Free energy of the spin-½ Heisenberg model on the sodalite net with two types of bond at T = 5

The infinite sodalite net has sites A to F in each cell (x,y,z). With a bare letter meaning cell 0, the bonds of type 1 are the translates of A–C, A–D(1,0,0), B–C(0,1,0), B–D, C–E, C–F(1,0,0), D–E(0,1,0) and D–F; those of type 2 are the translates of A–B, A–E(0,0,−1), B–F(0,0,−1) and E–F. Each site has Pauli matrices σ = (X, Y, Z), and H is the sum of −σᵢ·σⱼ over bonds of type 1 and (1/2) σᵢ·σⱼ over bonds of type 2. Bound f = −T ln tr e^(−H/T) per site.

Bounds are rounded outwards (lower ones down, upper ones up). Gaps and their scale Δ come from the printed numbers, and Δ is rounded up.

Cover the lattice with copies of a tile of N sites. The product of their Gibbs states gives Nf ≤ −T ln tr e^(−H_tile/T) + ⟨cut bonds⟩ (Gibbs–Bogoliubov).

The tile 1 = A(−1,0,0), 2 = C(−1,0,0), 3 = B, 4 = D, 5 = F, 6 = E(0,1,0) has these levels.
total spin 0: 3 − √17, 0, 4, 3 + √17, 8
total spin 1: the characteristic polynomial has the factor E³ − 8E² − 20E + 32, and the levels are −2.867, −2, 0 (×2), 1.148, 4 (×3), 9.719
total spin 2: −2√5, −4, −2, 0, 2√5
total spin 3: −6
With them unrounded, the trace is 7e^(6/5) + 5e^(0.89) + 5e^(4/5) + 3e^(0.57) + 8e^(2/5) + … ≈ 86.90, and the cut bonds average zero, so f ≤ −3.7206.

These are the bounds from the tiles found to keep the most squared coupling, with times that leave out that search.
N | bonds kept | f ≤ | time
6 | 6 of 12 | −3.7206 | 0.01 s
12 | 14 of 24 | −3.7627 | 0.8 s

Now order the sites by z, then y, then x, then letter. Give each a shield, a few earlier sites, and let h be its bonds to earlier sites. By strong subadditivity, f is at least the mean over sites of ⟨h⟩ − T[S(site and shield) − S(shield)]. Each term alone is at least −T ln λmax(R), where R is e^(−h/T) traced over the site.
A has the earlier neighbour E(0,0,−1), and R = 2.032. Its shield then grows by B(0,−1,0), F(0,0,−1), D(0,−1,0), F(1,0,−1).
B has the earlier neighbours A, F(0,0,−1), and R has eigenvalues 2.000, 2.086 (×3). Its shield then grows by A(−1,0,0), C(−1,0,0), E(0,1,−1).
C has the earlier neighbours A, B(0,−1,0), and R has eigenvalues 2.000, 2.289 (×3). Its shield then grows by D(0,−1,0), D(1,−1,0), C(−1,0,0).
D has the earlier neighbours B, A(−1,0,0), and R has eigenvalues 2.000, 2.289 (×3). Its shield then grows by C(−1,0,0), C, D(0,−1,0).
E has the earlier neighbours C, D(0,−1,0), and R has eigenvalues 2.000, 2.289 (×3). Its shield then grows by D, C(−1,0,0), F(0,−1,0).
F has the earlier neighbours E, D, C(−1,0,0), and R has eigenvalues 2.032 (×2), 2.242 (×4), 2.487 (×2). Its shield then grows by E(−1,0,0), F(−1,0,0).
So −(5/6) ln(2.032 × 2.086 × 2.289 × 2.289 × 2.289 × 2.487) gives f ≥ −4.04. The Markov entropy decomposition instead minimizes that mean over density matrices that agree wherever their images under H's symmetries overlap, with shields grown to k sites. Its gap to the best tiling's f ≤ −3.7627 is given relative to Δ = 0.398, the most that the best lower bound lets f lie below −T ln 2.
k | unknown averages | f ≥ | gap/Δ | time
1 | 9 | −3.9921 | 58% | 0.2 s
2 | 10 | −3.9405 | 45% | 0.2 s
3 | 31 | −3.8760 | 28% | 0.3 s
4 | 105 | −3.8691 | 27% | 1 s
5 | 448 | −3.8635 | 25% | 6 s

These are some uncertified averages in the density matrices that attain those bounds, with a dash where none of them holds the sites.
average | k = 1 | k = 2 | k = 5
⟨XX⟩ on A, C | 0.203 | 0.184 | 0.159
⟨XX⟩ on A, B | −0.153 | −0.154 | −0.109
⟨ZZ⟩ on A, B(0,−1,0) | 0.333 | 0.112 | 0.036
⟨ZZ⟩ on E(0,0,−1), B(0,−1,0) | – | −0.477 | −0.017
⟨ZZ⟩ on A, F(0,0,−1) | 0.333 | 0.333 | 0.023
⟨ZZ⟩ on C, D(0,−1,0) | 0.333 | 0.333 | 0.062
⟨ZZ⟩ on E, D | −0.379 | −0.420 | −0.023

For comparison, the high-temperature series −T ln 2 − (9/4)T⁻¹ + (5/4)T⁻² + (43/16)T⁻³ is no bound. It is set beside the bounds on f here.
T | k = 4 ≥ | tiles ≤ | series
20 | −13.973 | −13.947 | −13.972
10 | −7.145 | −7.093 | −7.141
5 | −3.870 | −3.762 | −3.844
5/2 | −2.454 | −2.227 | −2.261
5/4 | −1.997 | −1.582 | −0.490